When does the finite-range well r(1 − r) first bind in four dimensions, ℓ = 0? Pointwise and averaged bounds

Take H = −∇² − g v(r) (ħ = 1, mass ½) in the continuum in four dimensions, with v(r) = r(1 − r) for r < 1 and v = 0 beyond. Bound states with ℓ = 0 appear at g = g₁, g₂, …. Write the radial function at zero energy as f, and bound g₁ by iterating from f₀ = 1 − 2r/3. Compare the start 1 − r⁴/3, and the case of ℓ = 1.

Bounds are rounded outwards (lower ones down, upper ones up), and Temple's parameter ρ is rounded down. Errors and gaps come from the printed numbers.

Let h = Gf be the bounded solution of −h″ − 3h′/r = v f on r ≤ 1 with h′(1) = −2h(1), which joins on to the radial function 1/r² outside. G has a positive kernel and eigenvalues 1/gⱼ, so g₁ lies between the extremes of f/Gf for any positive f (Collatz–Wielandt). Put fₙ₊₁ = Gfₙ.

v f₀ = r − 5r²/3 + 2r³/3
f₁ = 1/40 − r³/15 + 5r⁴/72 − 2r⁵/105
f₀/f₁ has an interior minimum just above 32.6 at r ≈ 0.48, and has its maximum 1/(1/40) = 40 at r = 0.
v f₁ = r/40 − r²/40 − r⁴/15 + 49r⁵/360 − 223r⁶/2520 + 2r⁷/105
f₂ = 89/120960 − r³/600 + r⁴/960 + r⁶/720 − 7r⁷/3240 + 223r⁸/201600 − 2r⁹/10395
f₁/f₂ has an interior minimum just above 33.87 at r ≈ 0.36, and has its maximum (11/1260)/(631/2494800) = 21780/631 ≈ 34.517 at r = 1. Then f₃ is found in the same way, but not written out.

G is symmetric, so aᵢ₊ⱼ = ∫₀¹ r³ v fᵢ fⱼ dr depends only on i + j, and each aₖ/aₖ₊₁ is a Rayleigh quotient above g₁.
a₀ = 1/5 − 7/18 + 16/63 − 1/18 = 1/105 ≈ 0.009523810
a₁ = 1/200 − 1/144 + 1/420 − 1/120 + 13/648 − 271/15120 + 59/8316 − 1/945 = 347/1247400 ≈ 0.0002781786, a₀/a₁ = 11880/347 ≈ 34.23631
a₂ = 9241/1135134000 ≈ 8.140889×10⁻⁶, a₁/a₂ = 315770/9241 ≈ 34.17054
a₃ ≈ 2.3830026×10⁻⁷, a₂/a₃ ≈ 34.16232
a₄ ≈ 6.9757862×10⁻⁹, a₃/a₄ ≈ 34.16106

Temple's inequality needs a number ρ ≤ g₂. Here Tr G = ∫₀¹ r v dr/2 = 1/24 ≈ 0.041667, so g₁ ≤ a₁/a₂ ≤ 34.18 gives g₂ ≥ 1/(1/24 − 1/34.18) ≥ 80.5. With ρ = 80.5, g₁ ≥ (ρaₖ₊₁ − aₖ)/(ρaₖ₊₂ − aₖ₊₁) if the numerator is positive, and k = 0 gives about 0.0128696/0.000377163. The row for fₙ gives the extremes of fₙ₋₁/fₙ, and then Temple's lower and Rayleigh's upper bound from the unrounded moments up to a₂ₙ, each pair with its relative gap.

iterate | least ratio | greatest | gap/g₁ | Temple | Rayleigh | gap/g₁
f₁ | 32.6 | 40.0 | 22% | 34.122 | 34.1706 | 0.14%
f₂ | 33.87 | 34.52 | 1.9% | 34.16013 | 34.16107 | 0.0028%
f₃ | 34.086 | 34.212 | 0.37% | 34.160783 | 34.1608111 | 0.000082%

A validated node count gives 34.16080265 < g₁ < 34.16080266, and g₂ ≈ 186.0. Measured from the middle of that interval, the last step divided the least ratio's error by 3.9 and Rayleigh's by 32. Knowing g₂ ≥ 185 would raise Temple's bound at f₂ to 34.160776, and cut its error from 0.0020% to 0.000078%.

Starting instead from f₀ = 1 − r⁴/3:
v f₀ = r − r² − r⁵/3 + r⁶/3
f₁ = 13/336 − r³/15 + r⁴/24 + r⁷/189 − r⁸/240
f₀/f₁ has its minimum 1/(13/336) = 336/13 ≈ 25.846 at r = 0, and has its maximum (2/3)/(2/135) = 45 at r = 1. Indeed f₀ − (336/13)f₁ = r³(1008 − 825r − 80r⁴ + 63r⁵)/585 ≥ 0.
v f₁ = 13r/336 − 13r²/336 − r⁴/15 + 13r⁵/120 − r⁶/24 + r⁸/189 − 143r⁹/15120 + r¹⁰/240
f₂ = 29/24192 − 13r³/5040 + 13r⁴/8064 + r⁶/720 − 13r⁷/7560 + r⁸/1920 − r¹⁰/22680 + r¹¹/15120 − r¹²/40320
f₁/f₂ has its minimum (13/336)/(29/24192) = 936/29 ≈ 32.276 at r = 0, and has its maximum (2/135)/(19/45360) = 672/19 ≈ 35.368 at r = 1.
a₀ = 1/5 − 1/6 − 2/27 + 1/15 + 1/117 − 1/126 = 326/12285 ≈ 0.02653643
a₁ = 13/17136 ≈ 0.0007586368, a₀/a₁ = 88672/2535 ≈ 34.97909
a₂ ≈ 0.000022119062, a₁/a₂ ≈ 34.29787
So a₁/a₂ gives g₁ ≤ 34.30, an error of 0.41% instead of 0.029%, and f₁/f₂ lies between 32.2 and 35.4, a gap of 9.4% instead of 1.9%.

For ℓ = 1, the radial function is r f, −h″ − 5h′/r = v f with h′(1) = −4h(1), and aᵢ₊ⱼ = ∫₀¹ r⁵ v fᵢ fⱼ dr. From f₀ = 1 − 4r/5:
v f₀ = r − 9r²/5 + 4r³/5
f₁ = 13/1200 − r³/21 + 9r⁴/160 − 4r⁵/225
f₀/f₁ has an interior minimum just above 75.1 at r ≈ 0.40, and has its maximum (1/5)/(17/10080) = 2016/17 ≈ 118.59 at r = 1.
v f₁ = 13r/1200 − 13r²/1200 − r⁴/21 + 349r⁵/3360 − 533r⁶/7200 + 4r⁷/225
f₂ = 535/4064256 − 13r³/25200 + 13r⁴/38400 + r⁶/1260 − 349r⁷/258720 + 533r⁸/691200 − 4r⁹/26325
f₁/f₂ has an interior minimum just above 82.2 at r ≈ 0.17, and has its maximum (17/10080)/(629/34594560) = 3432/37 ≈ 92.757 at r = 1.
a₀ = 1/7 − 13/40 + 56/225 − 8/125 = 173/63000 ≈ 0.002746032
a₁ = 53/1729728 ≈ 0.00003064066, a₀/a₁ = 593736/6625 ≈ 89.62053
a₂ ≈ 3.4720296×10⁻⁷, a₁/a₂ ≈ 88.24998
a₃ ≈ 3.9495432×10⁻⁹, a₂/a₃ ≈ 87.90965
a₄ ≈ 4.4975707×10⁻¹¹, a₃/a₄ ≈ 87.81503
Tr G² = 11/75264 ≈ 0.00014615 and g₁ ≤ a₁/a₂ ≤ 88.25 allow ρ = 237. Temple's quotient at f₂ is about (5.88839×10⁻⁷)/(6.70970×10⁻⁹), so the moments give 87.759 ≤ g₁ ≤ 87.816, while f₁/f₂ lies between 82.2 and 92.8. These gaps are 0.065% and 12% of the node count's g₁ ≈ 87.78.